Certifying the spin gap of a C₁₂H₈ hydrocarbon with three pentagons in the Hubbard model

The molecule is C₁₂H₈, with the SMILES C=C1C(=C)C2=C3C(=CC=C13)C=C2. Its 12 carbons, numbered in that order, have one π orbital each, and the 14 bonds are 1–2–3–4, 5–6–7–8–9–10, 11–12, 2–10, 3–5, 5–12, 6–10 and 7–11. The Hamiltonian is H = −t Σ hᵢⱼ + U Σ nᵢ↑nᵢ↓, where hᵢⱼ = Σσ (c†ᵢσ cⱼσ + h.c.) hops along a bond. Here t = 1 and U = 3, so energies are in units of t.

For 12 π electrons in this finite lattice model, E(S) is the lowest energy with total spin S. Which spin lies lowest, and by how much?

Bounds are rounded outwards (lower ones down, upper ones up). Gaps and ratios come from the rounded numbers.

The Hückel levels are −2.577, −1.777, −1.576, −0.791, −0.747, −0.457, 0, 0.607, 1.197, 1.887, 2.107 and 2.127, so 12 free electrons close a shell below a gap of 0.457. Atom by atom, the frontier orbitals are (0.12, 0.05, 0.05, 0.12, −0.15, 0.39, 0.47, −0.09, −0.51, −0.15, −0.09, −0.51) at −0.457 and (0.41, 0, 0, −0.41, 0.41, 0, 0, 0.41, 0, −0.41, −0.41, 0) at 0. The odd ring on atoms 6, 7, 8, 9 and 10 puts the graph outside Lieb's theorem. The table has the first four of the seven possible spins.

S | multiplets | free electrons | E(S) ≤ (Lanczos vector)
0 | 226,512 | −15.85 | −8.690
1 | 382,239 | −15.39 | −8.523
2 | 196,625 | −14.04 | −7.795
3 | 44,044 | −12.05 | −6.715

The trial states suggest Δ = E(1) − E(0) ≈ 0.167, but a positive lower bound on Δ needs a lower bound on E(1) above −8.690. We minimize ⟨H⟩ over moments for which ⟨A†B⟩ is a positive semidefinite matrix, and verify the dual solution in interval arithmetic. The sector enters as ⟨A†Z⟩ = 0 for Z = Σnᵢ − 12 and the total Sᶻ − S and S⁺, which annihilate a multiplet's top state. Moments are averaged over the symmetry (1↔4, 2↔3, 5↔10, 8↔11, 9↔12). Rung 0 draws A and B from 1, cᵢσ, nᵢ, nᵢ↑nᵢ↓, cᵢ↑cᵢ↓ and the spins Sᵢ, and each later rung adds a family, all together with adjoints, spin-rotated images and i ↔ j.

rung | added | moments | seconds | E(0) ≥ | E(1) ≥ | Δ ≥ | Δ ≤
0 | – | 261 and 474 | 0.4 | −15.559 | −15.343 | −6.653 | 7.036
1 | nᵢ↓cᵢ↑ on the 12 atoms | 364 and 680 | 0.6 | −9.998 | −9.655 | −0.965 | 1.475
2 | Sᶻᵢcⱼ↑ + S⁻ᵢcⱼ↓ on the 14 bonds | 822 and 1628 | 5.1 | −9.307 | −9.071 | −0.381 | 0.784
3 | nᵢcⱼ↑ on the 14 bonds | 1566 and 3138 | 27 | −9.291 | −9.050 | −0.360 | 0.768
4 | c†ᵢσ cⱼσ′ and cᵢσ cⱼσ′ on the 14 bonds | 2037 and 4408 | 54 | −9.260 | −9.021 | −0.331 | 0.737

No rung proves Δ > 0: the last leaves 0.498 between the bounds on E(1), which is 3.0 times the expected gap. The differences of each rung's two lower bounds, 0.343, 0.236, 0.241 and 0.239 from rung 1 on, are only estimates. At rung 2, a rotation-invariant mixture with only ⟨S²⟩ ≥ 2 has 822 moments and gives E(1) ≥ −9.334, a loss of 0.263. Keeping Sᶻ = 1 but dropping the condition on S⁺ gives −9.087, a loss of 0.016.

Some uncertified moments at rung 4, beside the symmetry-averaged trial states', are:

moment | S = 0, optimum | S = 0, trial | S = 1, optimum | S = 1, trial
⟨Sᶻ₁⟩ | 0.000 | 0.000 | 0.141 | 0.102
⟨Sᶻ₂⟩ | 0.000 | 0.000 | 0.003 | −0.031
⟨Sᶻ₅⟩ | 0.000 | 0.000 | 0.085 | 0.129
⟨Sᶻ₆⟩ | 0.000 | 0.000 | 0.078 | 0.020
⟨Sᶻ₇⟩ | 0.000 | 0.000 | 0.082 | 0.155
⟨Sᶻ₈⟩ | 0.000 | 0.000 | 0.085 | 0.061
⟨Sᶻ₉⟩ | 0.000 | 0.000 | 0.105 | 0.151
⟨h₁₂⟩ | 1.313 | 1.386 | 1.196 | 1.350
⟨h₂₃⟩ | 0.709 | 0.649 | 0.765 | 0.636
⟨h₂,₁₀⟩ | 0.819 | 0.729 | 0.853 | 0.789
⟨h₅₆⟩ | 0.927 | 1.011 | 0.923 | 1.029
⟨h₅,₁₂⟩ | 0.964 | 0.938 | 0.929 | 0.812
⟨h₆₇⟩ | 0.884 | 0.460 | 0.787 | 0.603
⟨h₇₈⟩ | 0.946 | 1.047 | 0.966 | 0.976
⟨h₈₉⟩ | 1.140 | 1.048 | 1.105 | 1.160
electrons per orbital at −0.791 | 1.748 | 1.805 | 1.677 | 1.803
electrons per orbital at −0.747 | 1.729 | 1.752 | 1.653 | 1.766
electrons per orbital at −0.457 | 1.401 | 1.022 | 1.197 | 1.026
electrons per orbital at 0.000 | 0.687 | 1.008 | 0.927 | 0.998

For other values of U the first rungs give these lower bounds on Δ.

U | E(0) ≤ | E(1) ≤ | difference | rung 1 | rung 2
1 | −13.005 | −12.683 | 0.322 | 0.078 | 0.199
2 | −10.598 | −10.388 | 0.210 | −0.502 | −0.134
4 | −7.293 | −7.078 | 0.215 | −1.188 | −0.458
8 | −4.190 | −4.013 | 0.177 | −1.296 | −0.451
16 | −2.179 | −2.085 | 0.094 | −0.882 | −0.255